12 repelling beads joined by 16 springs

Classical beads a to l move in a plane. Each of the springs ab, ak, al, bc, bg, cd, cj, de, dl, ef, ei, fg, fk, gh, hi, ij has the energy r²/2, and each of the 66 pairs of beads adds 1/r, r being their distance. Springs can cross. Enclose the lowest energy E₀.

Bounds are rounded outwards (lower ones down, upper ones up), the best c down, and energies in other dimensions up. Unless stated otherwise, gaps come from the printed bounds.

For any w > 0, 1/r ≥ m(w) − wr²/2 with m = (3/2)w^(1/3), and equality at w = 1/r³. Giving each pair a weight w leaves Σ m(w) plus a quadratic form in the positions, with the matrix Ω = L − L(w), where L is the springs' graph Laplacian and L(w) that of the weights. So Ω ⪰ 0 proves E₀ ≥ Σ m(w).

Equal weights. The degrees are 3, 3, 3, 3, 3, 3, 3, 2, 3, 2, 2, 2, and det(λ − L) = λ(λ − 1)(λ − 2)(λ − 3)²(λ − 5)(λ² − 6λ + 4)(λ² − 6λ + 7)². Its lowest nonzero root, 0.76393, must cover the eigenvalue 12w of L(w), so w = 0.06366 (rounded down) and E₀ ≥ 39.52.

Paths. There are 16, 28, 19, 3 pairs at graph distances D = 1, 2, 3, 4. Try w = c/D³. By Cauchy–Schwarz a pair's r² is at most D times the sum of r² along a shortest path, so it loads each spring there by c/D², shared equally among such paths. The loads, divided by c, are
bc bg de ef: 1 + 4/4 + 5/9 + (3/4)/16 = 2.6024
ab ei: 1 + 4/4 + 4/9 + (3/2)/16 = 2.5382
cd fg: 1 + 4/4 + (5/2)/9 = 2.2778
cj dl fk gh: 1 + 3/4 + (7/2)/9 + (3/4)/16 = 2.1858
ak al hi ij: 1 + 3/4 + (5/2)/9 + (3/4)/16 = 2.0747
Loads up to 1 keep Ω ⪰ 0, so c ≈ 0.3843. The unrounded c gives m ≈ 1.09051, 0.54526, 0.36350, 0.27263 and E₀ ≥ 40.43. Testing Ω directly allows c = 0.5229, for 44.81.

Free weights. E is convex in the Gram matrix of the beads, so its minimum in 11 dimensions is easy to find, and its unrounded distances give the best w, here rounded down.
pairs | D | r | w | m | r in 2D
ab ei | 1 | 1.466 | 0.317 | 1.0228 | 1.39
ak al hi ij | 1 | 1.315 | 0.439 | 1.1400 | 1.28
bc bg de ef | 1 | 1.503 | 0.294 | 0.9974 | 1.74
cd fg | 1 | 1.331 | 0.423 | 1.1260 | 1.03
cj dl fk gh | 1 | 1.363 | 0.394 | 1.0997 | 1.36
ac ag di fi | 2 | 2.449 | 0.068 | 0.6122 | 2.81
ad af ci gi | 2 | 2.043 | 0.117 | 0.7336 | 1.98
bd bf ce eg | 2 | 1.947 | 0.135 | 0.7695 | 1.38
bh bj ek el | 2 | 2.531 | 0.0616 | 0.5924 | 2.73
bk bl eh ej | 2 | 2.131 | 0.103 | 0.7031 | 1.84
cg df | 2 | 2.383 | 0.0739 | 0.6295 | 2.76
cl dj fh gk | 2 | 2.239 | 0.089 | 0.6697 | 2.39
hj kl | 2 | 2.298 | 0.0824 | 0.6527 | 2.56
ae bi | 3 | 2.573 | 0.0587 | 0.5830 | 2.48
ah aj ik il | 3 | 3.652 | 0.0205 | 0.4105 | 4.01
be | 3 | 2.156 | 0.0997 | 0.6955 | 1.09
cf dg | 3 | 2.730 | 0.0491 | 0.5493 | 2.94
ch dk fl gj | 3 | 2.708 | 0.0503 | 0.5537 | 2.98
ck dh fj gl | 3 | 3.239 | 0.0294 | 0.4630 | 3.57
hk jl | 3 | 3.459 | 0.0241 | 0.4333 | 3.74
ai | 4 | 3.590 | 0.0216 | 0.4177 | 3.86
hl jk | 4 | 4.152 | 0.0139 | 0.3607 | 4.53
Ω has the diagonal 1.314, 1.337, 1.277, 1.277, 1.337, 1.277, 1.277, 0.693, 1.314, 0.693, 0.693, 0.693, and exact elimination finds only the positive pivots 1.31, 0.982, 0.816, 0.980, 0.871, 0.598, 0.503, 0.09, 0.03, 0.002, 0.004. So E₀ ≥ 46.80. Weights of 14 digits (0.01 s) give 46.83, and with the best of 150 descents in 2D,
46.83 ≤ E₀ ≤ 48.03.

Relative to the upper bound, the gap is 18% with equal weights, 16% with paths, 6.7% with the best c and 2.5% with free weights. The relaxed optimum spans 3 dimensions (numerically), with Σx² = 18.8, 11.0, 3.71 along its principal axes. The trial has Σx² = 23.1, 14.2. Of the gap, from unrounded values, 6.4% is the quadratic form Ω, and the tangents lose 93.6%, led by the rows of bd (28.4%), be (23.9%) and cd (11.6%). The best energies found in 1D (66.14) and in 3D (46.84) obey the same bound.